Temple's bound for H₆⁵⁺ as a piece of the face-centred cubic lattice

Nuclei 1–6, each of charge 1, are fixed at (0,0,0), (0,1,1), (0,2,0), (1,1,2), (2,0,2) and (2,2,2), in units of 3/√2. An electron in ℝ³, at distances r₁, …, r₆ from them, has H = −½Δ − 1/r₁ − … − 1/r₆ in atomic units. We enclose its ground energy E from a trial function's mean ⟨H⟩ and variance σ².

Bounds are rounded outwards (lower ones down, upper ones up), and gaps come from the printed numbers. Each basis's ⟨H⟩ and Eckart's numerator are rounded up, and ρ and Eckart's denominator down.

The point group C₂v makes the sites within {1,3,5,6} and {2,4} equivalent. The distances, which the sums use unrounded, are
site | to 1 | to 2 | to 3 | to 4 | to 5 | to 6 | others' charge/distance, summed | ⟨H⟩ in its 1s orbital
1 | 0 | 3 | 4.24 | 5.20 | 6 | 7.35 | 1.06 | −1.56
2 | 3 | 0 | 3 | 3 | 5.20 | 5.20 | 1.38 | −1.87

The ground state has no node, so the group leaves it unchanged, and all trial functions below are invariant too. If ρ is at most the next level of that symmetry, then ⟨(H−E)(H−ρ)⟩ ≥ 0, so E ≥ ⟨H⟩ − σ²/(ρ − ⟨H⟩) once ⟨H⟩ < ρ. Birman–Schwinger with N Sturmian shells on each of the 6 sites and a bounded tail certifies these floors under the first three such levels:
N | lowest | second | third | time
2 | −3.57 | −3.56 | −2.46 | 10 ms
4 | −2.21 | −2.04 | −1.50 | 20 ms
6 | −2.03 | −1.68 | −1.35 | 40 ms
8 | −1.99 | −1.60 | −1.33 | 0.1 s
12 | −1.98 | −1.57 | −1.33 | 1.5 s
13 | −1.976 | −1.561 | −1.323 | 2.1 s
So take ρ = −1.57.

As a first trial function u, add up
e^(−0.4rᵢ²) + e^(−2.5rᵢ²) for i = 1,3,5,6;
e^(−0.08rᵢ²) + 10e^(−0.4rᵢ²) + 7e^(−2.5rᵢ²) for i = 2,4.
With T = −½Δ and V = T − H, normalized u has ⟨T⟩ = 0.426, ⟨V⟩ = 2.367, ‖Tu‖² = 0.690, 2⟨Tu,Vu⟩ = 3.114 and ⟨V²⟩ = 6.441. So ⟨H⟩ is in [−1.941, −1.940] and σ² = ‖Hu‖² − ⟨H⟩² ≈ 0.690 − 3.114 + 6.441 − 3.766, from unrounded integrals, is at most 0.252, which gives E ≥ −1.941 − 0.252/0.37 ≥ −2.63.

Now give each site Gaussians with exponents 0.02×2.5ʲ, j = 0–31 for s, 1–10 for p, 1–6 for d and 2–4 for f, and keep their combinations of that symmetry; the interval integrals take 6.7 s. Temple uses the Ritz vector, and Lehmann's bound is Temple's maximized over the basis, which grows in j or in angular momentum, whichever gives the smaller σ². The split is the percentage of σ² within 0.12 of a site, from 0.12 to 1.2, and beyond 1.2 (uncertified).
basis | size | ⟨H⟩ | σ² ≤ | split | Temple | Lehmann | its gap/(−E)
s, j≤3 | 8 | −1.897 | 0.288 | 34/53/13 | −2.78 | −2.65 | 38%
s, j≤6 | 14 | −1.951 | 0.221 | 79/15/6 | −2.54 | −2.40 | 23%
s, j≤10 | 22 | −1.953 | 0.0595 | 70/10/20 | −2.11 | −2.10 | 7.5%
s, j≤15 | 32 | −1.9538 | 0.0222 | 20/25/55 | −2.012 | −2.009 | 2.8%
sp, j≤15 | 82 | −1.9713 | 0.00505 | 81/7/12 | −1.984 | −1.984 | 0.64%
sp, j≤20 | 92 | −1.97138 | 0.00136 | 32/25/43 | −1.9748 | −1.9746 | 0.16%
spd, j≤20 | 140 | −1.97163 | 0.000628 | 67/11/22 | −1.9732 | −1.9732 | 0.080%
spd, j≤25 | 150 | −1.971637 | 0.000258 | 19/27/54 | −1.97228 | −1.97220 | 0.029%
spdf, j≤25 | 183 | −1.971675 | 6.47×10⁻⁵ | 70/11/19 | −1.97184 | −1.97182 | 0.0074%
spdf, j≤31 | 195 | −1.9716756 | 2.48×10⁻⁵ | 20/30/50 | −1.971738 | −1.971722 | 0.0024%
In the last row Temple's bound is 2.48×10⁻⁵/0.402 ≈ 6.2×10⁻⁵ under ⟨H⟩, and beats the Sturmian floor −1.976.

Raising the top exponent from 4.9 to 191 divides σ² by 3.7 and lifts Temple's bound by 0.43, while the unrounded ⟨H⟩ moves by 0.002. A missing cusp costs variance in proportion to (charge × ψ)² at the site. The best ψ has |ψ| = 0.074 at {1,3,5,6} and |ψ| = 0.38 at {2,4}, which, counting every site, predicts shares of 7% and 93%; within 0.12 of the sites, the row sp, j≤15 has 7% and 93%.

Leaving out some of the 195 functions moves the two unrounded bounds as follows:
left out | ⟨H⟩ rises by | Lehmann falls by
j>10 | 7.7×10⁻⁶ | 0.084
exponents up to 0.05 | 7.2×10⁻⁷ | 2.6×10⁻⁶
p | 0.0022 | 0.0098
d | 0.00013 | 0.00096
f | 3.8×10⁻⁵ | 0.00038
those on {1,3,5,6} | 0.0059 | 0.0035
those on {2,4} | 0.093 | 0.13

The second level's floor from N = 4, −2.04, is under E itself and can't serve as ρ. With ρ = −1.68 from N = 6, Temple's last gap would be 8.5×10⁻⁵ in place of 6.2×10⁻⁵. Ignoring symmetry, ρ couldn't exceed the first excited level, about −1.817 (uncertified), which would widen the gap at least 2.5-fold. Lehmann's method with two levels under ρ = −1.33 gives E ≥ −1.971705. Its floor for the second level of this symmetry, with the second Ritz value, puts that level in [−1.55187, −1.55174], which is [0.41980, 0.41997] above E. By Eckart's inequality, at most (⟨H⟩ − E)/(ρ − E) ≤ 3.0×10⁻⁵/0.401 ≤ 7.5×10⁻⁵ of the last Ritz vector's squared norm lies outside the true state. Altogether −1.971705 ≤ E ≤ −1.9716756.